Sturmian bounds for LiHe₂H₃⁹⁺ as a piece of the square lattice

Nuclei 1–6, of charges 1, 2, 3, 1, 2, 1, are fixed in the xy plane at (0,2), (1,0), (1,1), (1,2), (2,2) and (3,2), in units of 0.6. An electron in ℝ³, at distances r₁, …, r₆ from them, has H = −½Δ − 1/r₁ − 2/r₂ − 3/r₃ − 1/r₄ − 2/r₅ − 1/r₆ in atomic units. We enclose its ground energy E.

Bounds are rounded outwards (lower ones down, upper ones up), and the ratios Mv/v up for E's lower bound and down for its upper one. Gaps and percentages of −E come from the printed bounds.

The point group is Cs, and no two sites are equivalent. The table gives the distances Rᵢⱼ, the potential of the other charges Zⱼ, and ⟨H⟩ (rounded up) in each nucleus's own 1s orbital. Distances, overlaps and matrices are shown rounded, but used unrounded.
site | to 1 | to 2 | to 3 | to 4 | to 5 | to 6 | Σ Zⱼ/Rᵢⱼ | 1s energy
1 | 0 | 1.34 | 0.849 | 0.6 | 1.2 | 1.8 | 8.92 | −6.80
2 | 1.34 | 0 | 0.6 | 1.2 | 1.34 | 1.70 | 8.66 | −9.59
3 | 0.849 | 0.6 | 0 | 0.6 | 0.849 | 1.34 | 9.28 | −13.3
4 | 0.6 | 1.2 | 0.6 | 0 | 0.6 | 1.2 | 12.5 | −7.68
5 | 1.2 | 1.34 | 0.849 | 0.6 | 0 | 0.6 | 9.19 | −10.1
6 | 1.8 | 1.70 | 1.34 | 1.2 | 0.6 | 0 | 8.14 | −6.35
Site 3 gives E ≤ −13.3, and merging all 10 units of charge gives E ≥ −50.

In the inner product of −½Δ + k²/2, k/rᵢ = Σₙ Pᵢₙ/n, where Pᵢₙ projects on the n² Sturmians of shell n about site i (hydrogen orbitals, all with exponent k). So H ≥ −k²/2 exactly when K = Σ ZᵢPᵢₙ/n is at most k (Birman–Schwinger). Past shell N, replacing 1/n by 1/(N+1) raises K and gives a lower bound on E, while replacing it by 0 gives an upper bound. As Σₙ Pᵢₙ = 1, either leaves a finite matrix.

For N = 1, K ≤ 5 + ½Σ ZᵢPᵢ₁, and that sum's nonzero eigenvalues are those of Mᵢⱼ = S(Rᵢⱼ)Zⱼ, with the overlap S(R) = (1+kR)e^(−kR). For a positive v, the top one lies between the least and greatest (Mv)ᵢ/vᵢ (Collatz–Wielandt). At k = 6.6, S(0.6) = 0.095, S(0.849) = 0.024, S(1.2) = 0.0032, S(1.34) = 0.0014 and the rest are under 0.0005. Here are M and a v:
M | 1 | 2 | 3 | 4 | 5 | 6 | v | Mv/v
1 | 1 | 0.003 | 0.073 | 0.095 | 0.006 | <0.001 | 1 | 1.251
2 | 0.001 | 2 | 0.284 | 0.003 | 0.003 | <0.001 | 1 | 2.575
3 | 0.024 | 0.189 | 3 | 0.095 | 0.049 | 0.001 | 2 | 3.180
4 | 0.095 | 0.006 | 0.284 | 1 | 0.189 | 0.003 | 1 | 1.861
5 | 0.003 | 0.003 | 0.073 | 0.095 | 2 | 0.095 | 1 | 2.342
6 | <0.001 | <0.001 | 0.004 | 0.003 | 0.189 | 1 | 1 | 1.202
So K ≤ 5 + 3.180/2 ≤ 6.6, and E ≥ −21.78.
For the upper bound, K ≥ Σ ZᵢPᵢ₁. At k = 3.7, S(0.6) = 0.350, S(0.849) = 0.179, S(1.2) = 0.064, S(1.34) = 0.042, S(1.70) = 0.014 and S(1.8) = 0.0098. Here are M and a v:
M | 1 | 2 | 3 | 4 | 5 | 6 | v | Mv/v
1 | 1 | 0.083 | 0.538 | 0.350 | 0.128 | 0.010 | 1 | 4.894
2 | 0.042 | 2 | 1.049 | 0.064 | 0.083 | 0.014 | 3 | 3.860
3 | 0.179 | 0.699 | 3 | 0.350 | 0.359 | 0.042 | 5 | 3.738
4 | 0.350 | 0.128 | 1.049 | 1 | 0.699 | 0.064 | 2 | 4.689
5 | 0.064 | 0.083 | 0.538 | 0.350 | 2 | 0.350 | 2 | 3.851
6 | 0.010 | 0.027 | 0.125 | 0.064 | 0.699 | 1 | 0 | –
So K reaches 3.738 ≥ 3.7, and E ≤ −6.845.

More shells, with k tuned, give these bounds in interval arithmetic. Only functions invariant under Cs are needed, as the ground state is positive.
N | functions | tail 10/(N+1) | lower | upper | gap/(−E) | time
1 | 6 | 5 | −21.4 | −7.1 | 104% | 30 ms
2 | 24 | 10/3 | −15.7 | −10.0 | 42% | 30 ms
3 | 60 | 5/2 | −14.4 | −12.1 | 17% | 30 ms
4 | 120 | 2 | −13.97 | −13.08 | 6.5% | 50 ms
6 | 336 | 10/7 | −13.79 | −13.56 | 1.7% | 0.1 s
8 | 720 | 10/9 | −13.748 | −13.648 | 0.73% | 0.6 s
11 | 1716 | 5/6 | −13.728 | −13.685 | 0.31% | 4.8 s
From N = 6 to 11 the gap falls like N^−2.8. The upper bound passes site 3's −13.3 by N = 6. An uncertified Ritz calculation in 321 Gaussians gives −13.712.

A cut only misprices the weight beyond it. Here, uncertified, are the N = 11 trial state's weights ⟨Pᵢₙ⟩ in percent, the Gaussians' ⟨1/rᵢ⟩ = −∂E/∂Zᵢ, and the same derivative of the N = 2 lower bound.
site | n=1 | 2 | 3 | 4 | 5 | 6 | 7 | n>7 | ⟨1/rᵢ⟩ | at N=2
1 | 2.5 | 15.7 | 36.4 | 28.9 | 7.5 | 3.2 | 1.6 | 4.2 | 1.17 | 1.65
2 | 12.2 | 30.6 | 35.0 | 14.4 | 3.6 | 1.3 | 0.7 | 2.2 | 1.59 | 2.14
3 | 73.8 | 21.1 | 4.0 | 0.6 | 0.2 | 0.1 | <0.1 | 0.2 | 3.13 | 4.41
4 | 16.0 | 38.4 | 29.8 | 8.6 | 3.2 | 1.3 | 0.7 | 2.0 | 1.75 | 1.97
5 | 8.0 | 20.7 | 33.5 | 22.6 | 6.6 | 3.2 | 1.5 | 3.9 | 1.35 | 1.73
6 | 0.4 | 3.3 | 12.9 | 25.8 | 26.9 | 13.3 | 5.6 | 11.8 | 0.804 | 1.57
So ⟨−½Δ⟩ ≈ −13.71 + 1.17 + 2×1.59 + 3×3.13 + 1.75 + 2×1.35 + 0.804 ≈ 5.3. Cutting only some sites from 8 shells to 2 drops the lower bound from −13.75 to −14.21 for {6} (3.4% of −E), −14.16 for {5} (3.0%), −13.98 for {2} (1.7%), −13.96 for {1} (1.5%), −13.84 for {4} (0.66%) and −13.77 for {3} (0.15%).